A moment hierarchy for spins 1 on an 18-site fragment of the triangular lattice

All 18 sites have spin s = 1. H = Σ J Sᵢ·Sⱼ over 39 bonds:
J = 1 on the path 10–11–…–14, 1–2, 1–3, 1–4, 2–4, 2–5, 3–4, 3–6, 3–7, 4–5, 4–7, 4–8, 5–8, 5–9, 6–7, 6–10, 6–11, 7–8, 7–11, 7–12, 8–9, 8–12, 8–13, 9–13, 9–14, 10–15, 11–15, 11–16, 12–16, 12–17, 13–17, 13–18, 14–18, 15–16, 16–17, 17–18
It has 3.9×10⁸ states and 6 site symmetries. Enclose its ground-state energy E₀.

Bounds are rounded outwards (lower ones down, upper ones up). Gaps and percentages come from the printed bounds.

Luttinger–Tisza. As a matrix, J + diag(μ) ⪰ 0 for μ = 1.84 on {1,2,10,14,15,18}, 2.36 on {3,5,6,9,16,17}, 2.45 on {4,11,13} and 2.86 on {7,8,12}. Then H + ½Σ μSᵢ² is a sum of squares, and E₀ ≥ −½Σ μ s(s+1) = −½(6×1.84×2 + 6×2.36×2 + 3×2.45×2 + 3×2.86×2) ≥ −41.130. With s² instead, unentangled states have ⟨H⟩ ≥ −20.565.

Or split H into solvable pieces and their symmetry images, and add up the minima. S(A) sums the spins on the sites A:
  (1/7) S₃·S(1,4,6) ≥ −(1/7)×1×(3 + 1) = −4/7 [6 images]
  (2/7) S₁·S(2,3) ≥ −(2/7)×1×(2 + 1) = −6/7; likewise S₂·S(1,5), S₁₀·S(6,15), S₁₄·S(9,18), S₁₅·S(10,16) and S₁₈·S(14,17)
  (3/14) S(1,2,4)² ≥ 0; likewise S(10,11,15)² and S(13,14,18)²
  (2/7) S(1,3,4)² ≥ 0; likewise S(2,4,5)², S(6,10,11)², S(9,13,14)², S(11,15,16)² and S(13,17,18)²
  (1/7) S(3,4,7)² ≥ 0; likewise S(4,5,8)², S(6,7,11)², S(8,9,13)², S(11,12,16)² and S(12,13,17)²
  (5/14) S(3,6,7)² ≥ 0; likewise S(5,8,9)² and S(12,16,17)²
  (5/14) S(4,7,8)² ≥ 0; likewise S(7,11,12)² and S(8,12,13)²
  (1/7) S(7,8,12)² ≥ 0
Pairs in several pieces get their full J: 3/7 + 2×2/7 = 1 on 1–2; 4/7 + 2/7 + 1/7 = 1 on 1–3, 3–4; 4/7 + 3/7 = 1 on 1–4; 5/7 + 2×1/7 = 1 on 3–6; 5/7 + 2/7 = 1 on 3–7, 4–7, 7–8 (and pairs equivalent by symmetry). Subtract the squares' s(s+1) terms, (33/2)×2 = 33. So E₀ ≥ −6×4/7 − 6×6/7 − 33 = −291/7. Luttinger–Tisza's optimum would make (2/7) S₁·S(2,3) ≈ −0.96, below its minimum.

Singlets on 1–2, 3–7, 4–8, 5–9, 6–11, 10–15, 12–13, 14–18, 16–17 give E₀ ≤ −9×2 = −18.

Matrix-product states of spin 0 keeping 10, 30, 100 and 300 multiplets (11 s) certify E₀ ≤ −27.019, −27.573, −27.698 and −27.707. From below, minimize ⟨H⟩ over moments that obey ⟨O†O⟩ ≥ 0 for O in a growing span of operators, and two commutator conditions that any ground state meets. Quadratics are Sᵢ·Sⱼ, Sᵢ×Sⱼ and the symmetric traceless tensors SᵢᵃSⱼᵇ (also with i = j). Gaps are relative to the best trial energy, −27.707:
  the identity and the 18 spins, which is Luttinger–Tisza with the best μ (30 moments, <0.1 s): E₀ ≥ −41.028, gap 48%
  + quadratics on the 39 bonds (489 moments, 0.3 s): E₀ ≥ −29.568, gap 6.7%
  + quadratics on 90 pairs within distance 2 (1469 moments, 3 s): E₀ ≥ −28.933, gap 4.4%
  + quadratics on all 153 pairs (2052 moments, 12 s): E₀ ≥ −28.838, gap 4.1%
  + ⟨[H, Sᵢ·Sⱼ×Sₖ]⟩ = 0 (2052 moments, 11 s): E₀ ≥ −28.808, gap 4.0%
  + ⟨[O†, [H, O]]⟩ ≥ 0 (2052 moments, 31 s): E₀ ≥ −28.627, gap 3.3%
So −1.5904 ≤ E₀/18 ≤ −1.5392. Entanglement gains at least −20.565 + 27.707 = 7.142, and the enclosure's width, 0.92, is 13% of that.

The quadratics gain 12.19 in reaching −28.838. That bound falls to −30.011 (10% of the gain lost) without Sᵢ·Sⱼ, falls to −34.875 (50% of the gain lost) without Sᵢ×Sⱼ and falls to −28.854 (under 1% of the gain lost) without the tensors.

Uncertified mean ⟨Sᵢ·Sⱼ⟩ in the last relaxation (trial state in brackets), for 54 of the 153 pairs:
  distance 1: −1.435 (−1.473) on 3 pairs like 1–2, −1.112 (−1.025) on 6 pairs like 1–3, −0.259 (−0.205) on 6 pairs like 1–4, −0.662 (−0.722) on 6 pairs like 3–4, −1.017 (−0.936) on 3 pairs like 3–6, −0.510 (−0.505) on 6 pairs like 3–7, −0.686 (−0.651) on 6 pairs like 4–7
  distance 2: 0.809 (0.790) on 6 pairs like 1–5
  distance 3: −0.358 (−0.284) on 6 pairs like 1–9
  distance 4: −0.022 (−0.167) on 6 pairs like 1–14
The pieces' gap of 50% arises as the trial state's unrounded correlations give (1/7) S₃·S(1,4,6) ≈ −0.38 against −4/7, (2/7) S₁·S(2,3) ≈ −0.71 against −6/7, (3/14) S(1,2,4)² ≈ 0.48 against 0, (2/7) S(1,3,4)² ≈ 0.60 against 0, (1/7) S(3,4,7)² ≈ 0.32 against 0, (5/14) S(3,6,7)² ≈ 0.75 against 0, (5/14) S(4,7,8)² ≈ 0.78 against 0 and (1/7) S(7,8,12)² ≈ 0.33 against 0.

With ⟨H⟩ at most the trial energy, quadratics and commutators certify that in any ground state ⟨Sᵢ·Sⱼ⟩, averaged over the 6 pairs like 1–4, is in [−0.722, 0.125], which leaves its sign open. Likewise S(S+1) ≤ 6.3, so the total spin is at most 2.